Relaxation of a shock in a biased exclusion process with up to 2 particles a site

A particle hops from a site with a to a neighbour with b at rate u(a)v(b) times 9/10 to the right and 1/10 to the left, where u(1…2) = 1, 1 and v(0…1) = 2, 3. Detailed balance makes minus the generator similar to a symmetric H = Σhᵢ on the infinite chain. Bound Δ, the infimum of its positive spectrum over finite changes to the empty chain, the full chain and the kink that is empty on the left and full on the right.

All bounds are rounded outwards (lower ones down, upper ones up). The percentage width comes from the printed bounds, as does the percentage after “more than”, which is rounded up.

By occupations, minus the generator has these nonzero blocks on one bond:
01 10: [[1,−1], [−9,9]]/5, eigenvalues 0, 2
02 11 20: [[2,−2,0], [−27,30,−3], [0,−18,18]]/10, characteristic polynomial x(25x² − 125x + 132), eigenvalues 0, (25 − √97)/10, (25 + √97)/10
12 21: [[3,−3], [−27,27]]/10, eigenvalues 0, 3
The largest eigenvalue of any block is at most 7/2. The slowest blocks on two bonds are
001 010 100: [[1,−1,0], [−9,10,−1], [0,−9,9]]/5, eigenvalues 0, 7/5, 13/5
002 011 020 101 110 200: [[2,−2,0,0,0,0], [−27,32,−3,−2,0,0], [0,−18,20,0,−2,0], [0,−18,0,20,−2,0], [0,0,−27,−18,48,−3], [0,0,0,0,−18,18]]/10, characteristic polynomial x(x − 2)(50x² − 250x + 237)(10x² − 70x + 91), eigenvalues 0, (25 − √151)/10, (35 − 3√35)/10, 2, (25 + √151)/10, …
022 112 121 202 211 220: [[2,−2,0,0,0,0], [−27,33,−3,−3,0,0], [0,−27,30,0,−3,0], [0,−18,0,20,−2,0], [0,0,−27,−27,57,−3], [0,0,0,0,−18,18]]/10, characteristic polynomial x(25x² − 200x + 273)(100x³ − 800x² + 1947x − 1422), eigenvalues 0, 1.37, (20 − √127)/5, 2.54, 4.09, …

Upper bounds. A lone particle or hole has the band w(1 − (3/5)cos k), with w = 2 or 3, so Δ ≤ 4/5. A kink's sector has exactly one zero mode, so by min–max the second level of any truncation is at least Δ. The configurations …0022…, …001122…, …0010122…, …002022…, …0012122… give [[2,−2,0,0,0], [−27,35,−2,−3,−3], [0,−18,25,0,0], [0,−18,0,22,0], [0,−27,0,0,35]]/10, whose lowest level is about 0.0115 and whose second is at most 1.75. A droplet, a few particles in the empty chain or holes in the full one, has no zero mode, so its first level counts. It is taken up to translation, at k = 0. Keeping more and more configurations:
sector of | configurations kept | Δ ≤ | seconds, including any abandoned larger truncations
…0022… | 5, 19, 147 | 1.75, 1.11, 0.888 | 0.7
…00122… | 6, 22, 164 | 1.66, 1.13, 0.893 | 0.9
…00200… | 3, 5, 9, 15, 31 | 1.32, 1.29, 1.29, 1.29, 1.29 | 0.04
…002100… | 8, 19, 53, 134, 526 | 1.58, 1.54, 1.54, 1.54, 1.54 | 1
…22022… | 3, 5, 9, 15, 31 | 1.44, 1.42, 1.42, 1.42, 1.42 | 0.05
…220122… | 8, 19, 53, 134, 526 | 1.67, 1.65, 1.65, 1.65, 1.65 | 1

Lower bounds. Let εₘ be the least nonzero level of m consecutive terms with open ends. Terms more than 1 apart commute, so their products are ≥ 0, and ‖h‖ ≤ 7/2. Squaring the block and adding its translates, as Knabe did, then gives Δ ≥ (mεₘ − 7/2)/(m − 1). Gosset and Mozgunov's weights j(m + 1 − j) on the terms give (28/27)(ε₆ − 3/8) at m = 6. More flexibly, a semidefinite program makes Σᵢⱼhᵢhⱼ/(m − |i − j|) − γΣhᵢ/m + Y⊗1 − 1⊗Y ≥ 0 on the block, where Y acts on the excited states of m − 1 terms, within each class of strings that they connect. Over all translates Y cancels and only distant products are missing, so H² ≥ γH and Δ ≥ γ.
m | largest matrix | εₘ ≥ | particles in it | Knabe | Gosset–Mozgunov | unknowns in Y | γ | seconds
2 | 7 | 1.271 | 2 | none | none | 5 | 0.799999 | 0.02
3 | 19 | 1.117 | 2 | none | 0.0930 | – | not run | <0.01
4 | 51 | 1.019 | 2 | 0.192 | 0.379 | – | not run | 0.01
5 | 141 | 0.9574 | 2 | 0.321 | 0.500 | – | not run | 0.04
6 | 393 | 0.9176 | 2 | 0.401 | 0.562 | – | not run | 0.4

What mattered at m = 2. Each version of that inequality is limited by a worst block state (uncertified), whose products at distance 0, 1, … add up to about the best γ, in units of its energy.
version | % of its energy in the leading parts of h, by particles n on the bond | products by distance | γ
Y = 0 | n = 2: 61, n = 1: 39 | 1.882, −1.083 | 0.7988
full | n = 1: 100 | 2.000, −1.200 | 0.799999

So 0.799999 ≤ Δ ≤ 4/5, a width of under 0.001% of the upper bound. No kink or droplet has a positive level more than 0.00013% below the lower of the lone particle's and hole's bands.